Young-diagram inequalities for an SU(3) strip with four sites, one pentagon and one pendant site per cell

For each n ∈ ℤ, the sites aₙ, bₙ, cₙ and dₙ have three states (colours), P swaps two sites, and

H = Σₙ [−2 [P(aₙ, bₙ) + P(bₙ, cₙ) + P(bₙ, bₙ₊₁)] + P(aₙ, dₙ) + P(dₙ, aₙ₊₁)].

Bound the ground-state energy per cell, e, in exact rationals.

Bounds and percentage ranges are rounded outwards (lower ends down, upper ends up). The gap and percentages come from the printed bounds.

Averaged over n, let x = ⟨P(aₙ, bₙ)⟩, y = ⟨P(aₙ, dₙ) + P(dₙ, aₙ₊₁)⟩/2, z = ⟨P(bₙ, cₙ)⟩ and u = ⟨P(bₙ, bₙ₊₁)⟩, so that e = −2x + 2y − 2z − 2u. A block here is two groups of sites, with one coupling inside each and one between them. The sum P(A) of all swaps in a group equals Σ(column − row) over the boxes of its Young diagram, which has at most three rows and is written by row lengths. The swaps across are P(A; B) = P(A ∪ B) − P(A) − P(B), and α⊗β → γ gives the diagrams of A, B and A ∪ B. A block's lowest level, averaged over its images under the lattice's symmetries, is a linear inequality on the means, and a linear program combines these.

Single bonds give x ≤ 1, y ≥ −1, z ≤ 1 and u ≤ 1, so e ≥ −2 − 2 − 2 − 2 = −8. Such blocks of three, four, five or six gain nothing in x, y, z and u alone.

Bring in the uncoupled p = ⟨P(aₙ, bₙ₊₁) + P(bₙ, aₙ₊₁)⟩/2 and q = ⟨P(aₙ, aₙ₊₁)⟩, which must cancel in the end:
- −2P(b₁, a₂; b₂) + P(b₁, a₂) is least for [11]⊗[1] → [21], at −2(0 + 1) + (−1) = −3, tied with [2]⊗[1] → [3], so −2x − 2u + p ≥ −3.
- −2P(a₁, a₂; b₁) + P(a₁, a₂) is least for [11]⊗[1] → [21], at −2(0 + 1) + (−1) = −3, tied with [2]⊗[1] → [3], so −2x − 2p + q ≥ −3.
- P(a₁, d₁, d₂, a₃; a₂) is least for [22]⊗[1] → [221], at −2 − 0 = −2, tied with [31]⊗[1] → [311], so y + q ≥ −1.
- 2P(a₁, a₂; d₁) − P(a₁, a₂) is least for [11]⊗[1] → [111], at 2(−3 + 1) − (−1) = −3, tied with [2]⊗[1] → [21], so 4y − q ≥ −3.
Then e = (2/3)(−2x − 2u + p) + (1/3)(−2x − 2p + q) + (2/15)(y + q) + (7/15)(4y − q) − 2z − (2/3)u ≥ −2 − 1 − 2/15 − 7/5 − 2 − 2/3 = −36/5 = −7.2. An optimal point is x = 4/5, y = −4/5, z = 1, u = 1, p = 3/5, q = −1/5.

All two-group blocks of up to six among nine consecutive sites (ordered a₁, b₁, c₁, d₁, a₂, …), with 23 unknowns, give e ≥ −7.1125 from 20 inequalities, a separate certificate that is not printed. The uncoupled p and q were picked with hindsight, by trying subsets of the means in this program's certificate.

From above, take products of antisymmetrized blocks. A swap is −1 inside one, and between blocks its mean is the chance of equal colours. Periods of 1, 2 and 3 cells were searched.
- Single sites, repeated every cell: give colour 1 to a₁, b₁, c₁ and colour 2 to d₁. Then x = 1, y = 0, z = 1 and u = 1, so e ≤ −6.
- Pairs: nothing lower was found.
- Up to three sites: nothing lower was found.

Numerically, weighted clusters of 9 sites certify e ≥ −6.825 (0.4 s for the best cluster tried), and a matrix-product state of bond dimension 32 certifies e ≤ −6.699 (3 s). The gap between the rational bounds −7.1125 (from all two-group blocks) and −6 is 1.11, about 21% of the best upper bound's depth below the infinite-temperature energy of −4/3. By the numerical bounds, the rational lower bound's own error is 25 to 38% of that gap.

The matrix-product state has x = 0.893, y = −0.471, z = 0.996, u = 0.990, p = 0.848 and q = 0.795 (uncertified). Its excess over −36/5 is the sum of each inequality's slack times its multiplier:

inequality | slack | multiplier | product
−2x − 2u + p ≥ −3 | 0.082 | 2/3 | 0.055
−2x − 2p + q ≥ −3 | 0.313 | 1/3 | 0.104
y + q ≥ −1 | 1.324 | 2/15 | 0.177
4y − q ≥ −3 | 0.321 | 7/15 | 0.150
z ≤ 1 | 0.004 | 2 | 0.008
u ≤ 1 | 0.010 | 2/3 | 0.007

These products, from the rounded means, add up to 0.501.